CO₃²⁹⁺ as a rectangle: a lower bound from the local energy of a combination of Slater functions

An electron moves around these fixed nuclei, with positions (x, y, z) in bohr:
  1: charge 6 at (0.262, 0.187, 0)
  2: charge 8 at (0.262, −0.133, 0)
  3: charge 8 at (−0.186, 0.187, 0)
  4: charge 8 at (−0.186, −0.133, 0)
E is the ground-state energy. In atomic units, without the constant repulsion between the nuclei, H = −∇²/2 + V, where V is the sum over the nuclei of −(charge)/(distance from the nucleus). Write Δ for ∇².
A variational calculation with many Gaussians gives E ≈ −94.35 (computed). The task is to prove a lower bound without a basis set.

Terms that are alike share a coefficient, and are written as sums:
  Σ is over all the nuclei
  Σ_B is over nucleus 2
  Σ_L is over the pair (3, 4), 0.32 apart
  Σ_M is over the pair (1, 3), 0.45 apart
  Σ_N is over the pair (2, 4), 0.45 apart
  Σ_O is over the pair (1, 4), 0.55 apart
  Σ_P is over the pair (2, 3), 0.55 apart
Inside a sum, a is the electron's distance from the first nucleus and b from the second. So |∇a| = 1 and Δa = 2/a, and c = ∇a·∇b is the cosine of the angle between the directions to the two nuclei. Also r² = x² + y² + z².

For a positive function P, which may have cusps but no kink across a surface, the local energy of φ = P is
  W = Hφ/φ = V − ΔP/(2P).
For any state ψ, integration by parts gives ⟨ψ|H − W|ψ⟩ = ∫|∇ψ − ψ∇φ/φ|²/2 ≥ 0, so E ≥ inf W (Barta's inequality). If P is a linear combination of fixed functions, W ≥ a given bound is one linear constraint on the coefficients for each point, so the best bound comes from linear programs, and needs no integrals. Only a few constraints are active. Adding a multiple of f to P changes W at the rate ((V − W)f − Δf/2)/P. The sum of these rates, weighted by the active constraints' Lagrange multipliers, is the rate at which the best bound starts to change, so it gives the coefficient's sign. The exception is an f that outgrows P far away, as a negative coefficient would then make P negative. Limits are for ε → 0⁺. Where W diverges, the constraint is that its leading coefficient is not negative, and the rates are those of that coefficient. The rates use the printed coefficients. Multipliers and optimized values are only computed. The multipliers add up to 1, apart from those where W diverges, and negligible ones are left out. “Proved” means that P > 0 and W ≥ the bound were verified for all configurations by interval arithmetic on boxes, with 1/r as a coordinate far away, and with each pole bounded through its coefficient. Proved bounds are rounded down, and the gaps and their percentages come from the bounds and E as printed.

Far away, W tends to −k²/2 if P falls off as exp(−kr), so the bound can only approach E if k ≤ √(−2E) ≈ 13.7. Start with equal orbitals on all the nuclei, P = Σ(exp(−13a)). At a nucleus, W has a pole with coefficient 13/P minus the charge. For one nucleus of each kind:
  nucleus 1: P ≈ 1.019, coefficient 6.758
  nucleus 2: P ≈ 1.019, coefficient 4.758
  nucleus 3: P ≈ 1.019, coefficient 4.758
  nucleus 4: P ≈ 1.019, coefficient 4.758
No pole is negative, and E ≥ −147 is proved, which leaves a gap of 53 to the computed E. W is lowest at (0.03, 0.02, 0), 0.26 from nucleus 4, which is constraint (1).

Each new term comes from a scan of simple ones, with exponents and constants sized from the variational calculation. Every candidate in turn is added, with all the coefficients roughly optimized, and is set aside if that fails or makes them very large. One of the rest is picked by how close its bound comes to the computed E, with a penalty for a long formula. The other candidates shown are sampled afterwards, favouring those that gain, but leaving out any that beat it or nearly tie. Pairs of the candidates shown are tried too, though some may be skipped. A pair is kept only if it looks clearly better than those tried that include the term picked and have no tiny coefficient. The search also tries dropping a term that it added earlier. These tries are reported only when they are adopted.

Round 1. About 200 candidates are tried for a term βf, including these:
  f = Σ_O(ab exp(−10a − 10b)), Δf = Σ_O((2a/b + 2b/a − 20a(2 + c) − 20b(2 + c) + 2c + 200ab(1 + c)) exp(−10a − 10b)).
  f = Σ_O((a + b)² exp(−6.5a − 6.5b)), Δf = Σ_O((4(a + b)/a − 13(a + b)²/a + 4(a + b)/b − 13(a + b)²/b + 4(1 + c) − 52(1 + c)(a + b) + 84.5(1 + c)(a + b)²) exp(−6.5a − 6.5b)). It outgrows P far away, so β ≥ 0.
  f = Σ_L((b² − a²) exp(−20b)), Δf = Σ_L((40a²/b − 120b − 400a² + 80ac + 400b²) exp(−20b)).
  f = Σ_P((b − a) exp(−13b)), Δf = Σ_P((−2/a + 2/b − 52 + 26a/b − 169a + 169b + 26c) exp(−13b)).
  f = Σ_M(ab exp(−6.5a − 6.5b)), Δf = Σ_M((2a/b + 2b/a − 13a(2 + c) − 13b(2 + c) + 2c + 84.5ab(1 + c)) exp(−6.5a − 6.5b)). It outgrows P far away, so β ≥ 0.
  f = y exp(−20√(0.03 + r²)), Δf = (400r²y/(0.03 + r²) + 20r²y/((0.03 + r²)√(0.03 + r²)) − 100y/√(0.03 + r²)) exp(−20√(0.03 + r²)).
With all the coefficients optimized again:
  f | rate at (1) | best β | bound
  Σ_O(ab exp(−10a − 10b)) | 0.27 | 930 | −123
  Σ_O((a + b)² exp(−6.5a − 6.5b)) | 4.4 | 49 | −121
  Σ_L((b² − a²) exp(−20b)) | 0.35 | 3.9 | −145
  Σ_P((b − a) exp(−13b)) | 6.6 | 1.3 | −140
  Σ_M(ab exp(−6.5a − 6.5b)) | 1.2 | 120 | −124
  y exp(−20√(0.03 + r²)) | 1.6 | no gain (meaning under about 1% of what is left to gain)
Keep Σ_O((a + b)² exp(−6.5a − 6.5b)), so that P = Σ(exp(−13a)) + β Σ_O((a + b)² exp(−6.5a − 6.5b)).
With β = 50, E ≥ −121 is proved, which leaves a gap of 27.
At the optimum, the active constraint is:
  (1) (−0.168, 0.076, 0), 0.11 from nucleus 3: multiplier 1

Round 2. About 200 candidates are tried for a term γf, including these:
  f = Σ_P((a − b)² exp(−6.5a − 6.5b)), Δf = Σ_P((4(a − b)/a − 13(a − b)²/a − 4(a − b)/b − 13(a − b)²/b + 4(1 − c) + 84.5(1 + c)(a − b)²) exp(−6.5a − 6.5b)).
  f = Σ_O(exp(−6.5a − 13b)), Δf = Σ_O((−13/a − 26/b + 211.25 + 169c) exp(−6.5a − 13b)).
  f = Σ_P((a + b) exp(−6.5a − 6.5b)), Δf = Σ_P((2/a − 13(a + b)/a + 2/b − 13(a + b)/b − 26(1 + c) + 84.5(1 + c)(a + b)) exp(−6.5a − 6.5b)).
  f = Σ_P(exp(−10a − 10b)), Δf = Σ_P((−20/a − 20/b + 200 + 200c) exp(−10a − 10b)).
With all the coefficients optimized again:
  f | rate at (1) | best γ | bound
  Σ_P((a − b)² exp(−6.5a − 6.5b)) | 0.23 | 50 | −114.1
  Σ_O(exp(−6.5a − 13b)) | −0.12 | −5.0 | −120.2
  Σ_P((a + b) exp(−6.5a − 6.5b)) | 0.53 | 16 | −115.2
  Σ_P(exp(−10a − 10b)) | 0.22 | 42 | −118.3
Keep Σ_P((a − b)² exp(−6.5a − 6.5b)), so that P = Σ(exp(−13a)) + β Σ_O((a + b)² exp(−6.5a − 6.5b)) + γ Σ_P((a − b)² exp(−6.5a − 6.5b)).
With γ = 50 and β = 80, E ≥ −114.4 is proved, which leaves a gap of 20.
At the optimum, the active constraints are:
  (1) (−0.153, −0.055, 0), 0.085 from nucleus 4: multiplier 0.56
  (2) (−0.182, 0.044, 0), 0.14 from nucleus 3: multiplier 0.44

Round 3. About 200 candidates are tried for a term δf, including these:
  f = Σ_L(b² exp(−13a)), Δf = Σ_L((6 − 26b²/a + 169b² − 52bc) exp(−13a)).
  f = Σ_B(a exp(−20a)), Δf = Σ_B((2/a − 80 + 400a) exp(−20a)).
  f = Σ_L(exp(−2.6a − 10.4b)), Δf = Σ_L((−5.2/a − 20.8/b + 6.76(17 + 8c)) exp(−2.6a − 10.4b)).
  f = Σ_N(exp(−10.4a − 2.6b)), Δf = Σ_N((−20.8/a − 5.2/b + 6.76(17 + 8c)) exp(−10.4a − 2.6b)).
  f = Σ_L(exp(−6.5a − 13b)), Δf = Σ_L((−13/a − 26/b + 211.25 + 169c) exp(−6.5a − 13b)).
With all the coefficients optimized again:
  f | rates at (1), (2) | weighted sum | best δ | bound
  Σ_L(b² exp(−13a)) | −0.22, −1.4 | −0.74 | −2.0 | −112.5
  Σ_B(a exp(−20a)) | −0.013, −0.0054 | −0.0097 | no gain
  Σ_L(exp(−2.6a − 10.4b)) | 11, 3.8 | 7.8 | 1.8 | −107.8
  Σ_N(exp(−10.4a − 2.6b)) | −0.39, −0.24 | −0.32 | −1.3 | −113.7
  Σ_L(exp(−6.5a − 13b)) | 6.7, 3.7 | 5.4 | 4.6 | −107.4
Keep Σ_L(exp(−6.5a − 13b)), so that P = Σ(exp(−13a)) + β Σ_O((a + b)² exp(−6.5a − 6.5b)) + γ Σ_P((a − b)² exp(−6.5a − 6.5b)) + δ Σ_L(exp(−6.5a − 13b)).
With δ = 5, γ = 60 and β = 90, E ≥ −107.7 is proved, which leaves a gap of 13.

So far, P = Σ(exp(−13a)) + 90 Σ_O((a + b)² exp(−6.5a − 6.5b)) + 60 Σ_P((a − b)² exp(−6.5a − 6.5b)) + 5 Σ_L(exp(−6.5a − 13b))
gives E ≥ −107.7. The gap is 14% of the binding energy, −E.

The search went further, and tried other values of k. Those steps are left out, as each gained little or was not proved, but they did lead to a better bound. The best one proved is E ≥ −105.9, which leaves a gap of 12, and comes from
  P = Σ(exp(−13a)) + 90 Σ_O((a + b)² exp(−6.5a − 6.5b)) + 90 Σ_P((a − b)² exp(−6.5a − 6.5b)) + 3 Σ_L(exp(−6.5a − 13b)) − 40z² exp(−13√(0.1 + r²))/(0.1 + r²).